Ten quantum particles joined as a Möbius ladder with five rungs: bounds from springs

Ten distinguishable particles of mass 1, except that number 10 has mass 2, move in the two-dimensional continuum at zero total momentum. They are bonded along 1–2, 1–6, 1–10, 2–3, 2–7, 3–4, 3–8, 4–5, 4–9, 5–6, 5–10, 6–7, 7–8, 8–9, 9–10, and H = Σpᵢ²/2mᵢ + Σ_bonds v(r), with ħ = 1. Bound the ground-state energy E for v = −1/r and v = r.

Bounds are rounded outwards (lower ones down, upper ones up), and the constants in their formulas in the safe direction. Percentages come from the printed numbers.

If the kinetic energy is at least Σap², with each p conjugate to its bond, then E is at least the sum of the lowest levels e(a) of ap² + v. The naive split divides each particle's 1/2m equally among its bonds. Any springs kr²/2 on the bonds give a split that wastes nothing: if their ground state has ⟨r²⟩ = D on a bond, then a = kD²/2 and p = Σₗ⟨rₗ·r⟩pₗ/⟨r²⟩ (optimized Hall–Post). In the tables D, a and e are rounded down in turn, and sums count each bond of a row. For k = 1 the normal modes' z = ω² solve (z² − 5z + 5)(z² − 7z + 11)(2z⁵ − 33z⁴ + 204z³ − 585z² + 768z − 363) = 0, and are 1.09, 1.38, 2.05, 2.38, 3.22, 3.62, 4.31, 4.62, 5.82, so Σω = ΣD ≈ 15.53.
bonds | naive a | D | a
1–2, 8–9 | 1/6 + 1/6 = 1/3 | 1.069049 | 0.571432
1–6, 4–9 | 1/6 + 1/6 = 1/3 | 1.052320 | 0.553688
1–10, 9–10 | 1/6 + 1/12 = 1/4 | 0.923810 | 0.426712
2–3, 7–8 | 1/6 + 1/6 = 1/3 | 1.071954 | 0.574542
2–7, 3–8 | 1/6 + 1/6 = 1/3 | 1.053886 | 0.555337
3–4, 6–7 | 1/6 + 1/6 = 1/3 | 1.071541 | 0.574100
4–5, 5–6 | 1/6 + 1/6 = 1/3 | 1.070104 | 0.572561
5–10 | 1/6 + 1/12 = 1/4 | 0.907085 | 0.411401

For v = −1/r, scaling gives e(a) = −1/a. The best springs obey k ∝ 1/D^(3/2), solved by iteration (0.1 s) and rounded.
bond | naive e | e at k = 1 | tuned k | D | a | e
1–2 (×2) | −3.000 | −1.750 | 0.62 | 1.3320 | 0.5500 | −1.819
1–6 (×2) | −3.000 | −1.807 | 0.66 | 1.2772 | 0.5383 | −1.858
1–10 (×2) | −4.000 | −2.344 | 0.95 | 1.0004 | 0.4753 | −2.104
2–3 (×2) | −3.000 | −1.741 | 0.58 | 1.3899 | 0.5602 | −1.786
2–7 (×2) | −3.000 | −1.801 | 0.6 | 1.3598 | 0.5547 | −1.803
3–4 (×2) | −3.000 | −1.742 | 0.59 | 1.3770 | 0.5593 | −1.788
4–5 (×2) | −3.000 | −1.747 | 0.64 | 1.3012 | 0.5417 | −1.847
5–10 | −4.000 | −2.431 | 1 | 0.9687 | 0.4691 | −2.132
Summing over bonds gives E ≥ −48.000 (naive), −28.295 (k = 1) and −28.142 (tuned k). Parabolas α + 1.22 kr²/2 that touch v lie above it, so envelope theory gives Σα + Σω ≤ −21.106 + 12.742 × √1.22, and E ≤ −7.032. A Gaussian with variances sD has ⟨H⟩ ≤ 3.1855/s − 16.778/√s, so E ≤ −22.092 at s = 0.144. Write it as exp(−ρ²/4s). Any function of this hyperradius ρ sees at most −0.70789∇² − 68.168/ρ in 18 dimensions, the operator that reproduces those terms, so E ≤ −22.714.
Thus −28.142 ≤ E ≤ −22.714. Relative to the best upper bound, the three splits fall short by 111%, 25% and 24%, and the envelope misses by 69%. Tuning the springs closes 3% of the gap left at k = 1.

For v = r, scaling gives e(a) ≥ 1.73721 a^(1/3). The best springs obey k ∝ 1/√D, solved by iteration (0.1 s) and rounded.
bond | naive e | e at k = 1 | tuned k | D | a | e
1–2 (×2) | 1.204 | 1.44158 | 0.91 | 1.116330 | 0.567017 | 1.43786
1–6 (×2) | 1.204 | 1.42650 | 0.92 | 1.094437 | 0.550984 | 1.42418
1–10 (×2) | 1.094 | 1.30786 | 0.99 | 0.939051 | 0.436499 | 1.31779
2–3 (×2) | 1.204 | 1.44419 | 0.9 | 1.127132 | 0.571691 | 1.44180
2–7 (×2) | 1.204 | 1.42792 | 0.91 | 1.106024 | 0.556596 | 1.42900
3–4 (×2) | 1.204 | 1.44382 | 0.9 | 1.126321 | 0.570869 | 1.44111
4–5 (×2) | 1.204 | 1.44253 | 0.91 | 1.115147 | 0.565816 | 1.43684
5–10 | 1.094 | 1.29203 | 1 | 0.920276 | 0.423453 | 1.30452
Summing over bonds gives E ≥ 17.730 (naive), 21.16083 (k = 1) and 21.16168 (tuned k). Parabolas α + 1.06 kr²/2 that touch v lie above it, so envelope theory gives Σα + Σω ≤ 7.657 + 14.924 × √1.06, and E ≤ 23.023. A Gaussian with variances sD has ⟨H⟩ ≤ 3.7310/s + 19.507 √s, so E ≤ 21.241 at s = 0.527. Functions of its hyperradius see at most −0.82912∇² + 4.6622 ρ in 18 dimensions, so E ≤ 21.228.
Thus 21.16168 ≤ E ≤ 21.228. Relative to the best upper bound, the three splits fall short by 16%, 0.32% and 0.31%, and the envelope misses by 8.5%. Tuning the springs closes 1% of the gap left at k = 1.